Slowest relaxation of a stirred mixture of 4 species

N particles react by
2A ⇌ 2D, k = 1 forward, 9 back
A + B ⇌ B + C, k = 2 forward, 3 back
A + C ⇌ 2C, k = 4 forward, 6 back
B + C ⇌ 2C, k = 1 forward, 1 back
B + C ⇌ 2D, k = 2 forward, 8 back
B + D ⇌ 2D, k = 2 forward, 4 back
at rates k·nn′/N, or k·n(n − 1)/N for like reactants. Bound the master equation's least nonzero decay rate Δ, over all compositions, as N → ∞.

All bounds are rounded outwards (lower ones down, upper ones up). The percentage width comes from the printed bounds.

Write dp/dt = −Hp/N. Detailed balance holds at A:B:C:D = 3:2:2:1, so H is similar to a sum of positive terms hᵢⱼ, one for each pair of particles. Two particles: H = [[2,0,0,0,0,0,−18], [0,2,0,−3,0,0,0], [0,0,4,0,0,−12,0], [0,−2,0,6,0,−2,−16], [0,0,0,0,2,0,−8], [0,0,−4,−1,0,14,0], [−2,0,0,−2,−2,0,42]] on AA,AB,AC,BC,BD,CC,DD; and H = 0 on any other pair. So a pair term has norm at most 44.081.

Upper bounds. The fractions obey a′ = −2a² − 2ab − 4ac + 3bc + 6c² + 18d², b′ = −3bc − 2bd + c² + 12d², c′ = 2ab + 4ac − 4bc − 7c² + 8d², d′ = 2a² + 4bc + 2bd − 38d². Near an equilibrium, linear observables are eigenfunctions up to an error of order 1/√N, so each nonzero eigenvalue x of the linearized dynamics is at least Δ. Among the species present, its matrix is minus the Jacobian. For absent species it is instead minus the rate matrix of one such particle in that background, which counts as lost when a reaction leaves two of them. For example, by composition A:B:C:D,
0:1:0:0 has [[2,0,−3,0], [0,0,0,0], [−2,0,6,0], [0,0,0,2]], x(x − 2)(x² − 8x + 6) = 0, so Δ ≤ 4 − √10 ≤ 0.8378.
3:2:2:1 has [[12,0,−9,−18], [0,4,1,−10], [−6,1,12,−8], [−6,−5,−4,36]]/4, x(16x³ − 256x² + 1003x − 696) = 0, so Δ ≤ 0.8812.

Lower bounds. H² sums products of pair terms that coincide (≥ 0), share one particle (T) or are disjoint (R ≥ 0). If T + tR ≥ κH for n particles and some fixed t, averaging over the n-subsets of N particles gives T + tR(n − 3)/(N − 3) ≥ κH(N − 2)/(n − 2). For large N the left side is at most H², so Δ ≥ κ/(n − 2).

Lower bounds on Δ as n grows. Knabe's version uses only the n-particle gap ε and the pair term's norm, and the other columns are κ/(n − 2):
n | largest matrix | gap ε of H ≥ | Knabe (ε − 44.081)/(n − 2) | t = 0 | t = 1 | t = 100 | seconds
3 | 19 | 0.4058 | none | fails (≈ −4.9) | fails (≈ −4.9) | fails (≈ −4.9) | 0.01
4 | 34 | 1.289 | none | fails (≈ −2.5) | fails (≈ −2.2) | fails (≈ −0.014) | 0.02
5 | 55 | 2.074 | none | fails (≈ −1.8) | fails (≈ −1.3) | 0.455 | 0.03
7 | 119 | 3.44 | none | fails (≈ −1.2) | fails (≈ −0.57) | 0.735 | 0.06
10 | 285 | 5.901 | none | fails (≈ −0.76) | fails (≈ −0.043) | 0.811 | 0.3

So 0.811 ≤ Δ ≤ 0.8378, a width of 3.2% of the upper bound. A worst state (uncertified) at n = 10, t = 100 has mean composition 9:88:3:<1%, against 0:100:0:0% for the best equilibrium above.